Error bounds on the dipole moment μ_z of quadricyclane

Quadricyclane, C₇H₈, has the SMILES C1C2C3C2C2C1C32, whose order numbers its heavy atoms. The conformer taken has these (x, y, z) in Å and their images under x → −x and y → −y: C1 (0, 0, −1.48), C2 (0, −1.15, −0.48), C3 (−0.76, −0.78, 0.78), H on C1 (−0.89, 0, −2.12), H on C2 (0, −2.19, −0.81), H on C3 (−1.45, −1.43, 1.30). Ĥ is the Coulomb Hamiltonian of 8 electrons (42 more are frozen) in 6 orbitals: 10a₁² 5b₁² 3a₂² 7b₂² of Hartree–Fock (RHF) in cc-pVDZ, and the span of their 2 most occupied MP2 natural virtuals. Its rounded integrals define a finite-basis problem, not the continuum one. Energies are in mEh, with totals counted from E(RHF) = −269.637 Eh. The Fock levels are 10a₁ −436, 5b₁ −397, 3a₂ −388, 7b₂ −332, 6b₁ 368 and 4a₂ 504. Percentages are uncertified weights of vectors in excitations i → a of the RHF determinant (only the largest are listed).

ψ is the lowest of 33 ¹A₁ states (in C₂v), and A is the dipole moment μ_z, Σqz over all charges q, about the centre of nuclear charge (in D). Operators are projected on these states. Enclose ⟨A⟩ in ψ from the means E, a and standard deviations σ, Δ of Ĥ, A in trial states φ: Ritz vectors in the Hartree–Fock determinant's Krylov spaces. A sharp floor under the second level may be used. Bounds are rounded outwards. Widths are taken from the printed bounds; other table entries, intermediate steps and diagnostics use unrounded values.

As an exception, ratios quoted in the text come from the printed numbers. Bounds on sin θ and the margin after ± are rounded up, and the worst-case cos θ down.

The one-electron matrix of A has the rounded eigenvalues −3.46, −3.35, −2.55, −0.53, 1.09, 1.92, and the frozen electrons add 6.76. Filling the unrounded ones from either end with 4 pairs gives A₋ = −13.1 ≤ A ≤ A₊ = 6.7. Shell by shell, RHF gives 6.762 (frozen electrons) − 2×0.534 (10a₁) + 2×0.144 (5b₁) − 2×0.434 (3a₂) − 2×2.549 (7b₂) ≈ 0.02. The determinant's Δ² = 2×2.49² (5b₁ → 6b₁) + 2×2.15² (3a₂ → 4a₂) ≈ 4.65², and its σ² = 145² is 31% 10a₁ 7b₂ → 6b₁ 4a₂, 16% 5b₁ 3a₂ → 6b₁ 4a₂ and 15% 7b₂² → 4a₂². The second ¹A₁ level (97% 5b₁ → 6b₁), rounded down, is β = 512. A verified Cholesky factorization of Ĥ − β plus a rank-one term proves that only ψ lies below it (this step needs the whole matrix, and is not timed below).

Write ψ = φ cos θ + χ sin θ, with χ ⊥ φ. Any admixture of levels above β adds to the spread of φ's energy, so (Temple, Eckart) tan θ ≤ σ/(β − E), which for Krylov 2 is 23.78/(512 + 18.8): at worst, sin θ = 0.04476 and cos θ = 0.9989. If B ⪰ 0 has mean b in φ, Cauchy–Schwarz gives ⟨B⟩ ≥ ⟨ψ|B|φ⟩²/b ≥ (b cos θ − Δ sin θ)²/b for a positive bracket (Weinhold). Here a = −0.003 and Δ = 4.322. For B = A + 13.1 the bracket is 13.10×0.9989 − 4.322×0.04476 = 12.89, so ⟨A⟩ ≥ −13.1 + 12.89²/13.10 ≈ −0.42. For B = 6.7 − A the bracket is 6.70×0.9989 − 4.322×0.04476 = 6.50, so ⟨A⟩ ≤ 6.7 − 6.50²/6.70 ≈ 0.40. Without Δ, the bound a ± (A₊ − A₋) sin θ = −0.003 ± 0.887 is 2.2 times as wide.

The same steps for each trial state, with the milliseconds taken to find it, give:
φ | dimension | ms | E | σ | a | Δ | sin θ ≤ | lower | upper
RHF | 1 | <0.1 | 0.0 | 145 | 0.02 | 4.65 | 0.274 | −3.3 | 2.8
Krylov 2 | 2 | 0.2 | −18.8 | 23.8 | −0.003 | 4.32 | 0.0448 | −0.42 | 0.40
Krylov 4 | 4 | 0.3 | −19.2 | 1.73 | −0.003 | 4.32 | 0.00326 | −0.032 | 0.025
Krylov 6 | 6 | 0.4 | −19.2 | 0.228 | −0.0024 | 4.32 | 0.000430 | −0.0062 | 0.0014
Krylov 8 | 8 | 0.6 | −19.2 | 0.0143 | −0.00217 | 4.32 | 2.69×10⁻⁵ | −0.00240 | −0.00193

The RHF value, 0.017861, is first excluded by Krylov 6, and Krylov 8 proves that correlation in this space lowers ⟨A⟩ by 0.01979 to 0.02027 D. ⟨A⟩ is negative, as Krylov 8 is the first to prove; RHF has it wrong. The width at Krylov 8 is 2.4% of 0.0200, the distance from RHF's 0.0179 to the uncertified true −0.0021.

Diagonalization (uncertified) gives E₀ = −19.22 and ⟨A⟩ = −0.002120, and locates the slack. For some of the trial states, the table compares the bound on sin θ that an exact E₀ would allow with the true value, and then shows what the error χ is made of and how much it changes ⟨A⟩:
φ | E − E₀ | Eckart's √((E − E₀)/(β − E₀)) | true sin θ | χ | cosine of χ and (A − a)φ | linear term, sin 2θ ⟨χ, Aφ⟩ | ⟨A⟩ − a
Krylov 2 | 0.37 | 0.027 | 0.017 | 72% doubles | 0.0058 | 0.00086 | 0.00064
Krylov 4 | 0.0023 | 0.0021 | 0.0015 | 80% doubles | 0.10 | 0.0013 | 0.0013
Krylov 6 | 3.7×10⁻⁵ | 0.00027 | 0.00018 | 71% doubles | 0.17 | 0.00026 | 0.00026

At Krylov 4, the bound on sin θ is 2.2 times the truth: it allows for an error only 531 above E₀, while the root-mean-square excitation is 1170. For Krylov 4, (A − a)φ is 99% singles and χ mainly doubles, and taking the two as parallel overstates the linear term 10-fold.

With Krylov 8's sin θ ≤ 2.69×10⁻⁵, other observables are bounded too:
observable | range | RHF | a | Δ | lower | upper
electron repulsion, Σ1/r_ij over pairs of the 8 active electrons (in Eh) | [7.91, 8.95] | 8.0793 | 8.044615 | 0.168 | 8.044606 | 8.044625
spatial extent, Σr² over the 8 active electrons, about the centre of nuclear charge (in a₀²) | [77.61, 85.33] | 85.1759 | 85.123190 | 0.646 | 85.123155 | 85.123225